Order of two Bloch levels at X in a face-centred cubic lattice with space group Fd3̄m

A particle in the infinite continuum has H = −∇² + V, with

V = 1.5 C₁ + 0.8 C₂
C₁ = cos(2x + 2y) − cos(2x − 2y) + cyclic
C₂ = cos(3x + 3y + z) − cos(3x + 3y − z) + cos(3x − 3y + z) + cos(3x − 3y − z) + cyclic

Lengths are in units of a/2π and energies of (2πħ/a)²/2m, for a cube of side a. Reciprocal vectors G = (h, j, l) have integer entries that are all even or all odd, and |G|² = h² + j² + l².

At Bloch vector k = (1, 0, 0), sector A is even under (x, y, z) → (x, −z + π/2, −y + π/2), and odd under (−x + π/2, −y + π/2, z). Sector B is odd under (−x, y + π/2, z + π/2), (x, −z + π/2, −y + π/2) and (−x, z + π/2, y + π/2). Bound their lowest levels, E_A and E_B, and Δ = E_B − E_A. “+ cyclic” adds the two images, under x → y → z → x, of all the terms before it in its sum.

Bounds are rounded outwards (lower ones down, upper ones up), and each term in a sum's upper bound is rounded up. Percentages and bounds on Δ come from the printed numbers.

Term by term V ≥ −(1.5×6 + 0.8×12) = −18.6, and subdividing the cell proves V ≥ v = −15.8.

Sector A has symmetrized waves of kinetic energy 1, 2, 5, …, of which twelve are needed.

function | kinetic energy t | mean square
f₁ = cos x − sin x | 1 | 1
f₂ = cos x sin 2y − sin x sin 2y + cos x sin 2z − sin x sin 2z | 5 | 1
f₃ = cos x cos(2y + 2z) + sin x cos(2y − 2z) | 9 | 1/2
f₄ = sin x cos(2y + 2z) + cos x cos(2y − 2z) | 9 | 1/2
f₅ = cos 3x sin 2y + sin 3x sin 2y + cos 3x sin 2z + sin 3x sin 2z | 13 | 1
f₆ = [cos(3y + z) − sin(3y − z) + cos(y + 3z) + sin(y − 3z)] cos 2x | 14 | 1
f₇ = [cos(3y + z) + sin(3y − z) + cos(y + 3z) − sin(y − 3z)] sin 2x | 14 | 1
f₈ = sin(3y + 3z) + cos(3y − 3z) | 18 | 1
f₉ = sin 2x sin(3y + 3z) + sin 2x cos(3y − 3z) | 22 | 1/2
f₁₀ = cos 2x sin(3y + 3z) − cos 2x cos(3y − 3z) | 22 | 1/2
f₁₁ = [cos(3y + z) + sin(3y − z) + cos(y + 3z) − sin(y − 3z)] cos 4x | 26 | 1
f₁₂ = [cos(3y + z) − sin(3y − z) + cos(y + 3z) + sin(y − 3z)] sin 4x | 26 | 1

C₁f₁ = f₂ + f₃ − f₄ − f₅
C₂f₁ = f₆ + f₇ + f₈ − f₉ − f₁₀ + f₁₁ − f₁₂
Vf₁ = 1.5 f₂ + 1.5 f₃ − 1.5 f₄ − 1.5 f₅ + 0.8 f₆ + 0.8 f₇ + 0.8 f₈ − 0.8 f₉ − 0.8 f₁₀ + 0.8 f₁₁ − 0.8 f₁₂

So f₁ has energy θ = 1, and squared couplings (after normalization) w₂ = 1.5² = 2.25, w₃ = 1.5²/2 = 1.125, w₄ = 1.5²/2 = 1.125, w₅ = 1.5² = 2.25, w₆ = 0.8² = 0.64, w₇ = 0.8² = 0.64, w₈ = 0.8² = 0.64, w₉ = 0.8²/2 = 0.32, w₁₀ = 0.8²/2 = 0.32, w₁₁ = 0.8² = 0.64 and w₁₂ = 0.8² = 0.64. W = V − v is nonnegative with mean 15.8 in f₁, so Cauchy–Schwarz gives W ≥ |Wf₁⟩⟨Wf₁|/⟨f₁, Wf₁⟩ (Aronszajn). This rank-one term lifts the lowest level of −∇² + v from −14.8 to at least E, for any E between that and the next level, −13.8, at which Σ w/(t + v − E) ≤ 15.8²/(E + 14.8) − 15.8. At E = −13.81 the left side is 2.25/3.01 + 2.25/7.01 + 2.25/11.01 + 1.28/12.01 + 0.64/16.01 + 0.64/20.01 + 1.28/24.01 ≤ 0.748 + 0.321 + 0.205 + 0.107 + 0.040 + 0.032 + 0.054 = 1.507 and the right is at least 236.361, so E_A ≥ −13.81. V averages −1.5 in f₂, so f₁ + u f₂ has energy (1 + 3 u + 3.5 u²)/(1 + u²), and u = −0.47 gives E_A ≤ 0.30.

Sector B starts at t = 2, 5, 6, …, of which ten are needed.

function | t | mean square
g₁ = cos(y + z) | 2 | 1/2
g₂ = sin x sin(2y + 2z) | 9 | 1/4
g₃ = cos(3y − z) + cos(y − 3z) | 10 | 1
g₄ = cos 3x cos 2y + cos 3x cos 2z | 13 | 1/2
g₅ = sin 2x sin(3y + z) + sin 2x sin(y + 3z) | 14 | 1/2
g₆ = cos(3y + 3z) | 18 | 1/2
g₇ = cos x cos(4y − 2z) + cos x cos(2y − 4z) | 21 | 1/2
g₈ = sin 3x sin 4y + sin 3x sin 4z | 25 | 1/2
g₉ = cos 3x cos(4y + 2z) + cos 3x cos(2y + 4z) | 29 | 1/2
g₁₀ = sin x sin(4y + 4z) | 33 | 1/4

C₁g₁ = (1/2) g₁ − (1/2) g₃ − g₅ + (1/2) g₆
C₂g₁ = −g₂ + g₄ + g₇ + g₈ + g₉ − g₁₀
Vg₁ = 0.75 g₁ − 0.8 g₂ − 0.75 g₃ + 0.8 g₄ − 1.5 g₅ + 0.75 g₆ + 0.8 g₇ + 0.8 g₈ + 0.8 g₉ − 0.8 g₁₀

Here θ = 2 + 0.75 = 2.75, and w₂ = 0.8²/2 = 0.32, w₃ = 0.75²×2 = 1.125, w₄ = 0.8² = 0.64, w₅ = 1.5² = 2.25, w₆ = 0.75² = 0.5625, w₇ = 0.8² = 0.64, w₈ = 0.8² = 0.64, w₉ = 0.8² = 0.64 and w₁₀ = 0.8²/2 = 0.32. Now W has mean 16.55, and E = −10.81 lies between −13.8 and −10.8. The sum is 0.32/4.01 + 1.125/5.01 + 0.64/8.01 + 2.25/9.01 + 0.5625/13.01 + 0.64/16.01 + 0.64/20.01 + 0.64/24.01 + 0.32/28.01 ≤ 0.080 + 0.225 + 0.080 + 0.250 + 0.044 + 0.040 + 0.032 + 0.027 + 0.012 = 0.790, against 16.55²/2.99 − 16.55 ≥ 75.056, so E_B ≥ −10.81. V averages −0.75 in g₅, so g₁ + u g₅ has energy (2.75 − 3 u + 13.25 u²)/(1 + u²), and u = 0.14 gives E_B ≤ 2.54.

So far −11.11 ≤ Δ ≤ 16.35, which leaves the order open. Now let P project on a sector's n functions of least kinetic energy, listed above or not. Ritz's upper bound ignores the rest. Schur's lower bound keeps the couplings to them, but lowers V to −15.8 among them. Aronszajn's lowers W = V + 15.8 ≥ 0 to WP(PWP)⁻¹PW, and also bounds the second level, which Temple's inequality needs.

sector | n | Ritz (upper) | Schur | Aronszajn | Temple | (upper − best lower)/splitting | time
A | 1 | 1.00 | −13.81 | −13.81 | no bound | 378% | 4 ms
A | 3 | 0.30 | −10.28 | −9.91 | no bound | 261% | 4 ms
A | 8 | −0.34 | −6.63 | −6.09 | no bound | 147% | 4 ms
A | 18 | −1.38 | −2.39 | −2.23 | −9.78 | 22% | 10 ms
A | 40 | −1.804 | −1.890 | −1.883 | −3.141 | 2.0% | 10 ms
A | 88 | −1.8625 | −1.8649 | −1.8648 | −1.9349 | 0.059% | 34 ms
A | 196 | −1.864441 | −1.864453 | −1.864453 | −1.865068 | 0.00031% | 0.1 s
B | 1 | 2.75 | −10.81 | −10.81 | no bound | 346% | 4 ms
B | 3 | 2.75 | −6.96 | −6.85 | no bound | 245% | 3 ms
B | 8 | 2.23 | 0.44 | 0.67 | no bound | 40% | 9 ms
B | 19 | 2.096 | 2.003 | 2.008 | 1.396 | 2.2% | 6 ms
B | 43 | 2.0548 | 2.0492 | 2.0494 | 1.9463 | 0.14% | 20 ms
B | 97 | 2.050842 | 2.050775 | 2.050776 | 2.048277 | 0.0017% | 39 ms

Hence 3.915217 ≤ Δ ≤ 3.915295, and A is lower. Among all the levels at this k (uncertified), E_A is shared by bands 1 and 2 and E_B is shared by bands 5 and 6.

First-order perturbation theory gives Δ = 1.75. Second order gives 1 − 2.25/4 − 2.25/8 − 2.25/12 − 1.28/13 − 0.64/17 − 0.64/21 − 1.28/25 ≈ −0.249 for A, which is provably too high, by about 41% of |Δ|. For B it gives 2.75 − 0.32/7 − 1.125/8 − 0.64/11 − 2.25/12 − 0.5625/16 − 0.64/19 − 0.64/23 − 0.64/27 − 0.32/31 ≈ 2.187, which is provably too high, by about 3.5% of |Δ|.

Against E_A ≈ −1.86, at n = 8 the Ritz value, −0.34, is 1.52 too high and the Schur bound, −6.63, is 4.77 too low. The omitted part of the state has mean kinetic energy 15 and mean potential −6 (uncertified), where the bound assumes −15.8. Giving every omitted function the least of their kinetic energies, 10, makes the Schur bound −8.49, which multiplies its error by 1.4. Using the floor −18.6 instead makes the Schur bound −9.16, which multiplies its error by 1.5.